The transverse-field Ising model on a ring of 11 with third-neighbour bonds, at Γ = 2

With Pauli matrices on 11 sites, H = C − Γ Σ Xᵢ and C = Σ J ZᵢZⱼ over 22 bonds:
J = −1 on the path 1–2–…–11, 1–4, 1–9, 1–11, 2–5, 2–10, 3–6, 3–11, 4–7, 5–8, 6–9, 7–10, 8–11
Bound the lowest energy E₀.

Bounds are rounded outwards (lower ones down, upper ones up), and the values g(b) are rounded down before they are summed. Errors come from the printed bounds.

C is least, −22, in 2 configurations, such as all up. So −22 − 11×2 = −44 ≤ E₀ ≤ −22. Give each site half of its bonds' energy, of size at most ½Σ|J|. Xᵢ anticommutes with that, so E₀ ≥ −11×√(2² + 2²) ≥ −31.113.

No off-diagonal element is positive, so E₀ ≥ min Hψ/ψ over configurations, for any ψ > 0 (Barta). Take ψ = r^(C/2) with r = 0.78. If flipping site i raises C by 2bᵢ, then Hψ/ψ = Σ g(bᵢ) with g(b) = −b/2 − 2×0.78ᵇ, which is at least −2.741 at b = 4, −2.217 at 2, −2 at 0, −2.288 at −2, −3.404 at −4. The worst configuration at each value of C:
C | configurations | down spins of the worst | Hψ/ψ
−22 | 2 | {} | 11g(4) ≥ −30.151
−14 | 22 | {1} | 6g(4) + 4g(2) + g(−4) ≥ −28.718
−10 | 44 | {1,2} | 3g(4) + 6g(2) + 2g(−2) ≥ −26.101
−6 | 264 | {1,3} | 4g(4) + 2g(2) + 3g(0) + 2g(−4) ≥ −28.206
−2 | 726 | {1,3,6} | 2g(4) + 2g(2) + 4g(0) + 2g(−2) + g(−4) ≥ −25.896
2 | 638 | {1,3,5} | 2g(4) + 2g(2) + 2g(0) + 2g(−2) + 3g(−4) ≥ −28.704
6 | 264 | {1,3,5,8} | g(4) + g(2) + 2g(0) + 5g(−2) + 2g(−4) ≥ −27.206
10 | 66 | {1,3,5,7} | 2g(2) + 2g(0) + 2g(−2) + 5g(−4) ≥ −30.03
14 | 22 | {1,3,5,7,9} | 2g(0) + 4g(−2) + 5g(−4) ≥ −30.172
So Barta's bound is E₀ ≥ −30.172.

The eigenvector certifies −27.66289 ≤ E₀ ≤ −27.66288. It has mean X ≈ 0.54, and weight ≈ 0.45 on the 2 minima of C. Optimized Barta and Rayleigh bounds, with sizes counted after symmetry, and errors from that upper end relative to the 5.66288 that it gains below −22:
  log ψ ∝ C (1 parameter): −30.148 (44%) and −27.160 (8.9%)
  a weight per bond (2 parameters): −29.991 (41%) and −27.162 (8.8%)
  + ZᵢZⱼ at distance 2 (5 parameters): −28.349 (12%) and −27.531 (2.3%)
  + any function of each bᵢ (7 parameters): −27.858 (3.4%) and −27.637 (0.46%)
Minimizing ⟨H⟩ subject only to ⟨O†O⟩ ≥ 0 needs no enumeration. It gives −28.226 (9.9%; 16 moments) with O spanned by 1 and single Paulis, −28.226 (9.9%; 36 moments) with bond ZZ too and −27.756 (1.6%; 232 moments, 0.6 s) with all bond strings.

The two simple lower bounds at other fields, each retuned:
Γ | anticommutation ≥ | r | Barta ≥ | E₀ ≤
0.25 | −22.18 | 0.46 | −22.13 | −22.08
1 | −24.60 | 0.659 | −24.08 | −23.38
3 | −39.67 | 0.8427 | −38.65 | −35.51
10 | −112.18 | 0.9502 | −111.68 | −110.55